Two-electron density-matrix bounds for 4-pyrone (C₅H₄O₂), (12e, 12o)

The model geometry is planar C2v, with these bond lengths in Å: C1–O1 1.22; C1–C2, C1–C5 1.46; C2–C3, C4–C5 1.34; C3–O2, C4–O2 1.34; C2–H1, C5–H4 1.08; C3–H2, C4–H3 1.08. Angles: C5–C1–C2 112°, C3–C2–C1 121°, H1–C2–C1 118°, H2–C3–C2 124°. H is the Coulomb Hamiltonian of 12 electrons in the 12 natural orbitals of a ¹A₁ CASSCF/6-31G solution, with 19 inner orbitals (11 a₁, 1 b₁, 7 b₂) kept full. This finite model is defined by its integrals in double precision, and its lower bounds say nothing about the continuum.

Orbitals (C2v labels; main atomic weights):
1 (a₁): σ(C3–O2, C4–O2); O2 2p 63%, C3/C4 2p 23%
2 (b₂): σ(C3–O2, C4–O2); O2 2p 60%, C3/C4 2p 30%
3 (a₁): σ(C1–O1); O1 2p 64%, C1 2p 25%
4 (b₁): π(C–O, C–C); C1 2p 37%, C2/C5 2p 28%, O1 2p 27%
5 (a₂): π(C2–C3, C4–C5); C3/C4 2p 53%, C2/C5 2p 47%
6 (b₁): mixed π; O1 2p 39%, C2/C5 2p 31%
7 (b₁): π*(C–O); C3/C4 2p 40%, C1 2p 22%, O1 2p 21%
8 (a₂): π*(C2–C3, C4–C5); C2/C5 2p 53%, C3/C4 2p 47%
9 (b₁): π*(C–O, C–C); C1 2p 35%, C2/C5 2p 32%, C3/C4 2p 15%
10 (a₁): σ*(C1–O1); C1 2p 26%, O1 2p 23%, C1 2s 22%, non-valence 10%
11 (a₁): σ*(C3–O2, C4–O2); C3/C4 2p 34%, O2 2s 16%, C3/C4 2s 15%, non-valence 14%
12 (b₂): σ*(C3–O2, C4–O2); C3/C4 2p 39%, O2 2p 35%

The determinant Φ with occupations |222222000000⟩ lies at −341.2009 hartree. E is H's lowest singlet eigenvalue, in millihartree (mEh) from there, and −E will be called the correlation energy. How closely does each positivity condition bound E, and what does it forbid?

Energy bounds are rounded outwards (lower ones down, upper ones up). The gaps and percentages that follow come from the printed numbers, and are rounded down where marked ≥.

⟨H⟩ is linear in the one- and two-electron density matrices (the moments), so its minimum under conditions that every state obeys is a lower bound, here certified in interval arithmetic. The minimizing moments are called the optimum. With annihilators a, occupations n = a†a and their total N, ⟨B†B⟩ ≥ 0 for any linear combination B of monomials aa (D), a†a† (Q) or a†a (G). For aaa (T1) or a†aa (T2), the three-electron terms cancel in ⟨B†B + BB†⟩ ≥ 0. The moments are spin-invariant, and obey the sum rules ⟨X(N − 12)⟩ = ⟨XS_z⟩ = 0 for X = 1 or a†a. So the 12 electrons form 21 singlet and 45 triplet pairs, as do the 12 holes. The 1,446 distinct moments fill blocks of these sizes.
operators | A₁ | A₂ | B₁ | B₂
D, Q, spin 0 | 26 | 16 | 20 | 16
D, Q, spin 1 | 14 | 16 | 20 | 16
G, spin 0 | 40 | 32 | 40 | 32
G, spin 1 | 40 | 32 | 40 | 32
T1, spin 1/2 | 148 | 138 | 148 | 138
T1, spin 3/2 | 52 | 58 | 52 | 58
T2, spin 1/2 | 448 | 416 | 448 | 416
T2, spin 3/2 | 200 | 196 | 200 | 196

H couples Φ by V = 80 mEh to a function with occupations |222211110000⟩ that lies Δ = 800 above it, so those two alone reach about Δ/2 − √(V² + Δ²/4) = −7.9. Full CI (57,008 ¹A₁ functions) gives a state Ψ with the leading weights |222222000000⟩ 0.861, |222211110000⟩ 0.018, |222220200000⟩ 0.013, |222202020000⟩ 0.012, |222121101000⟩ 0.011, |222211011000⟩ 0.0075 and occupations 1.981, 1.978, 1.978, 1.949, 1.915, 1.904, 0.097, 0.088, 0.048, 0.022, 0.021, 0.020. Ψ proves E ≤ −184.134 and is numerically exact, so a lower bound's gap to that is its own slack. Among cheaper upper bounds, CISD (193 functions) gives −166.1, CISDT (1,523 functions) gives −167.2 and CISDTQ (7,174 functions) gives −183.22.

In the ladder, Pauli caps each spin orbital at one electron. An eigenvalue is the least value of a condition's mean square over B with coefficients of norm 1, and the last column has those below −10⁻⁵ of the next two conditions, at each optimum.
conditions | E ≥ | gap | gap over −E | seconds | eigenvalues
D | −16814 | 16629.866 | 9031% | 0.9 | Q −5.0, G −30
D+Pauli | −10289 | 10104.866 | 5488% | 1.1 | Q −1.0, G −10
DQ | −4538 | 4353.866 | 2365% | 0.9 | G −5.0, T1 −0.50
DG | −205.6 | 21.466 | 12% | 1.3 | Q −0.032, T1 −0.031
DQG | −201.48 | 17.346 | 9.4% | 1.4 | T1 −0.015, T2 −0.025
DQG+T1 | −189.92 | 5.786 | 3.1% | 4.2 | T2 −0.0050
DQG+T2 | −184.774 | 0.640 | 0.35% | 38 | –
DQG+T1+T2 | −184.773 | 0.639 | 0.35% | 45 | –

D alone lets orbital 3 [σ(C1–O1)] hold 5.73 electrons, and Pauli closes 39% of the D gap.

The D+Pauli optimum violates Q, for example on orbital 1 [σ(C3–O2, C4–O2)]. For B = a†₁↑a†₁↓, B†B = (1−n₁↑)(1−n₁↓) = 1 − n₁↑ − n₁↓ + n₁↑n₁↓ has the mean 0.005 in Ψ, but −0.994 in that optimum. In all, Q closes 57% of the D+Pauli gap. Imposing this inequality alone gives E ≥ −9876, or 7.2% of the gain from Q.

The DQ optimum violates G, for example on orbitals 5 [π(C2–C3, C4–C5)] and 8 [π*(C2–C3, C4–C5)]. For B = a†₅↑a₈↑, B†B = (1−n₅↑)n₈↑ = n₈↑ − n₅↑n₈↑ has the mean 0.026 in Ψ, but −1.975 in that optimum. In all, G closes 99.6% of the DQ gap. Imposing this inequality alone gains next to nothing. All of G on these 2 orbitals gains next to nothing.

The DG optimum violates Q, for example on orbitals 2 [σ(C3–O2, C4–O2)], 3 [σ(C1–O1)] and 12 [σ*(C3–O2, C4–O2)]. Take B₁ = a†₁₂↑a†₁₂↓, B₂ = a†₂↑a†₂↓ and B₃ = a†₃↑a†₃↓.
rounded mean of | Ψ | DG
B₁†B₁ = (1−n₁₂↑)(1−n₁₂↓) = 1 − n₁₂↑ − n₁₂↓ + n₁₂↑n₁₂↓ | 0.986 | 0.986
B₂†B₂ = (1−n₂↑)(1−n₂↓) = 1 − n₂↑ − n₂↓ + n₂↑n₂↓ | 0.006 | 0.007
B₃†B₃ = (1−n₃↑)(1−n₃↓) = 1 − n₃↑ − n₃↓ + n₃↑n₃↓ | 0.005 | 0.006
B₁†B₂ = a₁₂↓a₁₂↑a†₂↑a†₂↓ = a†₂↑a†₂↓a₁₂↓a₁₂↑ | −0.070 | −0.093
B₁†B₃ = a₁₂↓a₁₂↑a†₃↑a†₃↓ = a†₃↑a†₃↓a₁₂↓a₁₂↑ | 0.000 | −0.007
B₂†B₃ = a₂↓a₂↑a†₃↑a†₃↓ = a†₃↑a†₃↓a₂↓a₂↑ | 0.000 | −0.007
For B = B₁ + 7B₂ + 5B₃, the last column gives ⟨B†B⟩ = 0.986 + 49×0.007 + 25×0.006 − 14×0.093 − 10×0.007 − 70×0.007 = −0.383, against 0.425 in Ψ. In all, Q closes 19% of the DG gap. Imposing this 3×3 block alone gains next to nothing. All of Q on these 3 orbitals gains next to nothing.

The DQG optimum violates T1, for example on orbitals 5 [π(C2–C3, C4–C5)], 6 [mixed π] and 7 [π*(C–O)]. Take B₁ = a₇↑a₆↑a₅↓ and B₂ = a₇↓a₆↑a₅↑ (braces are anticommutators).
rounded mean of | Ψ | DQG
{B₁†, B₁} = n₅↓n₆↑n₇↑ + (1−n₅↓)(1−n₆↑)(1−n₇↑) = 1 − n₅↓ − n₆↑ − n₇↑ + n₅↓n₆↑ + n₅↓n₇↑ + n₆↑n₇↑ | 0.0226 | 0.0032
{B₂†, B₂} = n₅↑n₆↑n₇↓ + (1−n₅↑)(1−n₆↑)(1−n₇↓) | 0.0118 | 0.0005
{B₁†, B₂} = [n₆↑ + (1−n₆↑)]a†₅↓a†₇↑a₇↓a₅↑ = a†₅↓a†₇↑a₇↓a₅↑ | 0.0016 | 0.0048
In the last column the cross term's size exceeds the Cauchy–Schwarz limit √(0.0032×0.0005) = 0.0013. For B = B₁ − B₂, ⟨B†B + BB†⟩ = 0.0032 + 0.0005 − 2×0.0048 = −0.0059, against 0.0312 in Ψ. In all, T1 closes 67% of the DQG gap. Imposing this 2×2 block alone gains next to nothing. All of T1 on these 3 orbitals gains next to nothing.

The DQG optimum violates T2, for example on orbitals 2 [σ(C3–O2, C4–O2)], 5 [π(C2–C3, C4–C5)] and 12 [σ*(C3–O2, C4–O2)]. For B = a†₅↓a₁₂↑a₂↑, {B†, B} = n₂↑(1−n₅↓)n₁₂↑ + (1−n₂↑)n₅↓(1−n₁₂↑) = n₅↓ − n₂↑n₅↓ + n₂↑n₁₂↑ − n₅↓n₁₂↑ has the mean 0.002 in Ψ, but −0.002 in that optimum. In all, T2 closes 96% of the DQG gap. Imposing this inequality alone gains next to nothing. All of T2 on these 3 orbitals gives E ≥ −201.46, or 0.1% of the gain from T2.

The DQG+T1 optimum violates T2, for example on orbitals 1, 2 [σ(C3–O2, C4–O2)], 5 [π(C2–C3, C4–C5)], 7 [π*(C–O)], 10 [σ*(C1–O1)] and 11, 12 [σ*(C3–O2, C4–O2)]. Take B₁ = a†₅↓a₇↑a₂↑, B₂ = a†₂↓a₁₂↑a₁↑, B₃ = a†₂↓a₁₁↑a₂↑ and B₄ = a†₂↓a₁₀↑a₂↑, with {B₁†, B₂} = 0.
rounded mean of | Ψ | DQG+T1
{B₁†, B₁} = n₂↑(1−n₅↓)n₇↑ + (1−n₂↑)n₅↓(1−n₇↑) = n₅↓ − n₂↑n₅↓ + n₂↑n₇↑ − n₅↓n₇↑ | 0.02364 | 0.02356
{B₂†, B₂} = n₁↑(1−n₂↓)n₁₂↑ + (1−n₁↑)n₂↓(1−n₁₂↑) | 0.01000 | 0.01105
{B₃†, B₃} = n₂↑(1−n₂↓)n₁₁↑ + (1−n₂↑)n₂↓(1−n₁₁↑) | 0.00550 | 0.00550
{B₄†, B₄} = n₂↑(1−n₂↓)n₁₀↑ + (1−n₂↑)n₂↓(1−n₁₀↑) | 0.00494 | 0.00532
{B₁†, B₃} = −[n₂↑ + (1−n₂↑)]a†₂↓a†₇↑a₁₁↑a₅↓ = −a†₂↓a†₇↑a₁₁↑a₅↓ | −0.00139 | −0.00281
{B₁†, B₄} = −[n₂↑ + (1−n₂↑)]a†₂↓a†₇↑a₁₀↑a₅↓ = −a†₂↓a†₇↑a₁₀↑a₅↓ | 0.00040 | 0.00077
{B₂†, B₃} = [(1−n₂↓) + n₂↓]a†₁↑a†₁₂↑a₁₁↑a₂↑ = a†₁↑a†₁₂↑a₁₁↑a₂↑ | 0.00690 | 0.00731
{B₂†, B₄} = [(1−n₂↓) + n₂↓]a†₁↑a†₁₂↑a₁₀↑a₂↑ = a†₁↑a†₁₂↑a₁₀↑a₂↑ | −0.00201 | −0.00210
{B₃†, B₄} = [n₂↑(1−n₂↓) − (1−n₂↑)n₂↓]a†₁₁↑a₁₀↑ = (n₂↑ − n₂↓)a†₁₁↑a₁₀↑ | −0.00017 | 0.00008
For B = B₁ − 5B₂ + 7B₃ − 2B₄, the last column gives ⟨B†B + BB†⟩ = 0.02356 + 25×0.01105 + 49×0.00550 + 4×0.00532 − 14×0.00281 − 4×0.00077 − 70×0.00731 − 20×0.00210 − 28×0.00008 = −0.00777, against 0.02340 in Ψ. In all, T2 closes 89% of the DQG+T1 gap. Imposing this 4×4 block alone gains next to nothing. All of T2 on these 7 orbitals gives E ≥ −189.78, or 2.7% of the gain from T2.

The optima's moments, here and above, are uncertified. In this selection, n with no arrow counts both spins, and S is an orbital's spin.
rounded mean of | Ψ | DQG+T1+T2 | DQG+T1 | DQG | DQ
n₁ | 1.981 | 1.981 | 1.979 | 1.977 | 1.000
n₂ | 1.978 | 1.978 | 1.975 | 1.976 | 1.000
n₃ | 1.978 | 1.977 | 1.976 | 1.975 | 1.000
n₄ | 1.949 | 1.948 | 1.948 | 1.942 | 1.000
n₅ | 1.915 | 1.915 | 1.913 | 1.911 | 1.000
n₆ | 1.904 | 1.904 | 1.899 | 1.889 | 1.000
n₇ | 0.097 | 0.097 | 0.103 | 0.108 | 1.000
n₈ | 0.088 | 0.088 | 0.093 | 0.097 | 1.000
n₉ | 0.048 | 0.048 | 0.047 | 0.054 | 1.000
n₁₀ | 0.022 | 0.023 | 0.024 | 0.025 | 1.000
n₁₁ | 0.021 | 0.021 | 0.023 | 0.023 | 1.000
n₁₂ | 0.020 | 0.020 | 0.021 | 0.024 | 1.000
a†₇↑a†₇↓a₆↓a₆↑ | −0.116 | −0.117 | −0.124 | −0.155 | −0.029
a†₈↑a†₈↓a₅↓a₅↑ | −0.114 | −0.114 | −0.114 | −0.126 | −0.144
a†₁₂↑a†₁₂↓a₂↓a₂↑ | −0.070 | −0.071 | −0.076 | −0.083 | 0.000
S₅·S₆ | −0.019 | −0.019 | −0.017 | −0.011 | 0.004
S₇·S₈ | −0.017 | −0.018 | −0.014 | −0.004 | −0.197

So −184.773 ≤ E ≤ −184.134. CISD provably holds at least 166.1/201.48 ≥ 82.4% of the correlation energy by DQG, and 166.1/184.773 ≥ 89.8% by DQG+T1+T2.